Densest packings on the star lattice that avoid given separations

The infinite star lattice has sites (0,−5), (−5,0), (5,0), (3,1), (1,3), (0,5), repeated with periods (4,4) and (−4,8), with metric R² = x² + xy + y². Each site has an occupation n = 0 or 1. Pairs fall into symmetry classes, and no two particles may form a pair of an excluded class.

class | R² | example | pairs per site
1 | 3 | (5,0) to (3,1) | 1
2 | 4 | (3,1) to (1,3) | 1/2
3 | 13 | (5,0) to (1,3) | 2
4 | 25 | (5,0) to (0,5) | 1
5 | 27 | (7,0) to (1,3) | 1
6 | 28 | (5,0) to (−1,4) | 1
7 | 39 | (−4,1) to (1,3) | 2
8 | 48 | (1,−4) to (5,0) | 2

Bound the greatest density θ of this hard-core gas, over all configurations, when the excluded classes are {1, 2, 3, 4, 5}, {1, 2, 3, 4, 5, 6}, {1, 2, 3, 4, 5, 6, 7} or {1, 2, 3, 4, 5, 6, 7, 8}.

An inequality that holds in every state of a small cluster can be averaged over all the cluster's symmetry images. That makes it a linear constraint on θ = ⟨n⟩ in any configuration, periodic or not. Below, a, b, c, … are the values on a cluster's sites, in order, and brackets give the classes of their pairs.

Excluding {1, 2, 3, 4, 5}.
On the pair a (5,0), b (3,1) [excluded], ⟨(1−a)(1−b)⟩ = 1 − 2θ ≥ 0. Hence θ ≤ 1/2.
On the equilateral triangle a (4,−1), b (5,0), c (3,1) [all pairs excluded], only one particle fits, so 1 − 3θ ≥ 0. Hence θ ≤ 1/3.
On a (4,−3), b (4,−1), c (5,0), d (7,0), e (3,1), f (1,3) [all pairs excluded], only one particle fits, so 1 − 6θ ≥ 0. Hence θ ≤ 1/6.
With particles only where x − y ≡ 4 mod 6 (6-site cell), θ = 1/6 is attained.

Excluding {1, 2, 3, 4, 5, 6}. The bound θ ≤ 1/6 still holds.
With the same packing, θ = 1/6 is attained.

Excluding {1, 2, 3, 4, 5, 6, 7}. The bound θ ≤ 1/6 still holds.
With the same packing, θ = 1/6 is attained.

Excluding {1, 2, 3, 4, 5, 6, 7, 8}.
On a (7,−7), b (0,−5), c (5,−5), d (1,−4), e (3,−4), f (−1,−3), g (4,−3), k (−3,−1), l (4,−1), m (9,−1), o (5,0), p (7,0), r (−4,1), s (3,1), t (8,1), u (−4,3), v (1,3), w (−3,4), β (−1,4), γ (−5,5), ζ (0,5), η (0,7), add these lines, whose means follow the arrows:
  −(d + f + u + w) − 2(c + ζ) − 3(e + β) − 4(g + l + o + s + v) → −34θ
  2eβ + fs + lu − (cm + tζ) − 2dw → 0, in a further class 8′, with R² = 48
  dv + gw − (ap + pη) → 0, in a further class 9, with R² = 49
  fv + gu − (am + tη) → 0, in a further class 10, with R² = 52
  2(cβ + eζ) + ct + fo + mζ + ou − (cr + kζ) − 3(bw + dγ) → 0, in a further class 11, with R² = 63
Over 228 allowed states the least sum is −4, so 2 − 17θ ≥ 0. Hence θ ≤ 2/17.
With particles only at (3,−11), (7,−7), (−7,−5), (11,−3), (−3,−1), (−19,0), (15,1), (1,3), (−13,4), (5,7), (−8,11), with periods (16,16), (−16,32) (96-site cell), θ = 11/96, which is 5/1632 short.

excluded classes | sites in the largest cluster that the bound uses | upper bound | packing's density | gap relative to that density
{1, 2, 3, 4, 5} | 6 | 1/6 | 1/6 | 0
{1, 2, 3, 4, 5, 6} | 6 | 1/6 | 1/6 | 0
{1, 2, 3, 4, 5, 6, 7} | 6 | 1/6 | 1/6 | 0
{1, 2, 3, 4, 5, 6, 7, 8} | 22 | 2/17 | 11/96 | 2.7%